30 spins with all-to-all anisotropic exchange: bounds from sums of squares

30 spins ½ in a fully symmetric state have antiferromagnetic couplings along x and ferromagnetic ones along y, in a field (0, 0, 15). On the 31 states of S = 15, with [S_x, S_y] = iS_z,
H = 2 S_x² − 3 S_y² − 15 S_z.
Bound the lowest eigenvalue E.

Bounds are rounded outwards (lower ones down, upper ones up). Gaps and percentages come from the printed numbers, unless stated otherwise.

A coherent state along the unit vector n has ⟨S_x²⟩ = 217.5 n_x² + 7.5, so ⟨H⟩ = 435 n_x² − 652.5 n_y² − 225 n_z − 7.5. At n = (0, √0.9711, 0.17), E ≤ −679.39. At the unrounded minimum the curvatures of ⟨H⟩/S are 84.41 and 145.0, so harmonic fluctuations would lower its −679.397 by (√145.0 − √84.41)²/4, to −681.433 (uncertified). With m the projection on the unrounded best n, the states m = 14 and 13 lie 115 and 222 above m = 15, and |⟨15|H|13⟩| ≈ 21.8. Mixing m ≥ 13 gives E ≤ −681.518, m ≥ 11 gives E ≤ −681.581 and m ≥ 7 gives E ≤ −681.583.

Berezin–Lieb. H is an integral over coherent-state projectors, which resolve the identity, of a function found by S_x → 16 n_x and S_x² → 16·16.5 n_x² − 8. So E is at least that function's minimum on the sphere. The function is 528 n_x² − 792 n_y² − 240 n_z + 8. Adding 792 (n² − 1) and completing squares, E ≥ 8 − 792 − 120²/792 ≥ −802.19.

Real squares. Adding 3 times the Casimir S_x² + S_y² + S_z² = 240 gives H + 720 = 5 S_x² + 3 S_z² − 15 S_z. Completing each square, E ≥ −720 − 7.5²/3 ≥ −738.75. Equality would need the sharp values S_x = 0 and S_z = 2.5, against ΔS_x ΔS_y ≥ |⟨S_z⟩|/2 = 1.25. Complex squares A†A, with A linear in the spin, could also use the commutators, but here the best of them give only −738.72.

Diagonalization gives E ≤ −681.58339, which is about 2.19 below the best coherent state's −679.397. Gaps are shares of that 2.19. The harmonic estimate is too high by 6.9%. The best sums of squares of polynomials of degree d in the spin give these bounds, beside the (uncertified) moments of their dual solutions. Each row has its own certificate, which isn't printed.
d | operators | E ≥ | gap | ⟨S_x²⟩ | ⟨S_y²⟩ | ⟨S_z²⟩ | ⟨S_z⟩ | time
1 | 4 | −738.71664 | 2609% | 0.01 | 233.77 | 6.23 | 2.50 | 20 ms
2 | 9 | −681.78508 | 9.2% | 5.50 | 217.81 | 16.70 | 2.62 | 50 ms
3 | 16 | −681.58384 | 0.021% | 5.65 | 217.89 | 16.46 | 2.62 | 0.2 s
4 | 25 | −681.58342 | 0.0014% | 5.65 | 217.89 | 16.46 | 2.62 | 0.3 s
exact | – | −681.58340 | – | 5.65 | 217.89 | 16.46 | 2.62 | –

For other spins, with the linear terms multiplied by S/15, the energy, that scale and each method's gap are below. The row S = 15 uses the figures above, and the others unrounded ones.
S | E ≤ | scale | Berezin–Lieb | real squares | d = 1 | d = 2
7/2 | −35.20 | 0.767 | 4038% | 1704% | 1700% | 24%
15/2 | −167.42 | 1.15 | 5410% | 2478% | 2475% | 20%
15 | −681.58 | 2.19 | 5507% | 2610% | 2609% | 9.2%
30 | −2750.54 | 4.28 | 5549% | 2677% | 2676% | 4.4%
60 | −11050.98 | 8.46 | 5563% | 2707% | 2707% | 2.2%